A pentagon in the magnetic field B = 1

The vertices are (0, 0), (6, 1), (10, 2), (10, 3) and (0, 4). Bound the lowest eigenvalue λ₁ of the continuum (−i∇ − A)², with curl A = B and hard walls.

Bounds, including that on |A|, are rounded outwards (lower ones down, upper ones up). Percentages come from the printed bounds.

The flux is 1×26/2π = 4.14 quanta. Take A = B(−0.8y + 1.6, 0.2x − 0.5).

corner | A/B | squared
(0, 0) | (1.6, −0.5) | 2.81
(6, 1) | (0.8, 0.7) | 1.13
(10, 2) | (0, 1.5) | 2.25
(10, 3) | (−0.8, 1.5) | 2.89
(0, 4) | (−1.6, −0.5) | 2.81

So |A| ≤ 1.7B, and by the triangle inequality no √λₙ moves faster than 1.7 per unit of B. If the bound so carried for level n exceeds Ritz value n − 1, Lehmann–Goerisch restores tight lower bounds below n. Each step thus spends at least one level. At B = 0, where Lehmann–Goerisch starts the chain from Liu's bound on a higher level, 1.2136 ≤ λ₁ ≤ 1.2137. Each row carries one bound to the next field, checks it against the Ritz value below it, and encloses λ₁ there.

at the old B | new B | carried bound | Ritz | λ₁
λ₂₉ ≥ 17.52 | 0.01 | (√17.52 − 0.017)² ≥ 17.37 | λ₂₈ ≤ 17.05 | 1.213 to 1.214
λ₂₇ ≥ 16.35 | 0.03 | (√16.35 − 0.034)² ≥ 16.07 | λ₂₆ ≤ 15.98 | 1.213 to 1.214
λ₂₅ ≥ 15.48 | 0.04 | (√15.48 − 0.017)² ≥ 15.34 | λ₂₄ ≤ 14.98 | 1.214 to 1.215
λ₂₄ ≥ 14.86 | 0.05 | (√14.86 − 0.017)² ≥ 14.72 | λ₂₃ ≤ 14.25 | 1.214 to 1.215
λ₂₂ ≥ 13.79 | 0.09 | (√13.79 − 0.068)² ≥ 13.28 | λ₂₁ ≤ 13.13 | 1.215 to 1.216
λ₂₀ ≥ 12.93 | 0.14 | (√12.93 − 0.085)² ≥ 12.32 | λ₁₉ ≤ 12.18 | 1.218 to 1.219
λ₁₈ ≥ 11.82 | 0.18 | (√11.82 − 0.068)² ≥ 11.35 | λ₁₇ ≤ 11.21 | 1.222 to 1.223
λ₁₇ ≥ 11.15 | 0.25 | (√11.15 − 0.119)² ≥ 10.36 | λ₁₆ ≤ 10.30 | 1.229 to 1.230
λ₁₆ ≥ 10.20 | 0.27 | (√10.20 − 0.034)² ≥ 9.983 | λ₁₅ ≤ 9.944 | 1.232 to 1.233
λ₁₅ ≥ 9.906 | 0.3 | (√9.906 − 0.051)² ≥ 9.587 | λ₁₄ ≤ 9.454 | 1.237 to 1.238
λ₁₄ ≥ 9.435 | 0.37 | (√9.435 − 0.119)² ≥ 8.718 | λ₁₃ ≤ 8.597 | 1.249 to 1.250
λ₁₃ ≥ 8.576 | 0.41 | (√8.576 − 0.068)² ≥ 8.182 | λ₁₂ ≤ 8.114 | 1.257 to 1.258
λ₁₂ ≥ 8.104 | 0.43 | (√8.104 − 0.034)² ≥ 7.911 | λ₁₁ ≤ 7.784 | 1.261 to 1.262
λ₁₁ ≥ 7.778 | 0.5 | (√7.778 − 0.119)² ≥ 7.128 | λ₁₀ ≤ 7.075 | 1.278 to 1.279
λ₁₀ ≥ 7.056 | 0.55 | (√7.056 − 0.085)² ≥ 6.611 | λ₉ ≤ 6.514 | 1.291 to 1.292
λ₉ ≥ 6.510 | 0.63 | (√6.510 − 0.136)² ≥ 5.834 | λ₈ ≤ 5.764 | 1.315 to 1.316
λ₈ ≥ 5.759 | 0.68 | (√5.759 − 0.085)² ≥ 5.358 | λ₇ ≤ 5.277 | 1.332 to 1.333
λ₇ ≥ 5.274 | 0.77 | (√5.274 − 0.153)² ≥ 4.594 | λ₆ ≤ 4.574 | 1.365 to 1.366
λ₆ ≥ 4.570 | 0.82 | (√4.570 − 0.085)² ≥ 4.213 | λ₅ ≤ 4.172 | 1.384 to 1.385
λ₅ ≥ 4.170 | 0.93 | (√4.170 − 0.187)² ≥ 3.441 | λ₄ ≤ 3.369 | 1.432 to 1.433
λ₄ ≥ 3.367 | 1 | (√3.367 − 0.119)² ≥ 2.944 | λ₃ ≤ 2.616 | 1.46567 to 1.46568

After 21 steps with 811 quintic functions (8.1 s), 1.46567 ≤ λ₁ ≤ 1.46568, a width of 0.0040% of the magnetic shift, which is about 1.46568 − 1.2136 = 0.25208. Also 1.986 ≤ λ₂ ≤ 1.987 and 2.615 ≤ λ₃ ≤ 2.616. The Landau bound λ₁ ≥ B reaches 68% of λ₁, and the diamagnetic bound, which is the field-free 1.2136, reaches 83%. Uncertified, the field-free state has the position covariance C ≈ [1.33, 0.036; 0.036, 0.350], so its shift B² det C/tr C ≈ 0.276 in the best linear gauge is 1.09 times the true one.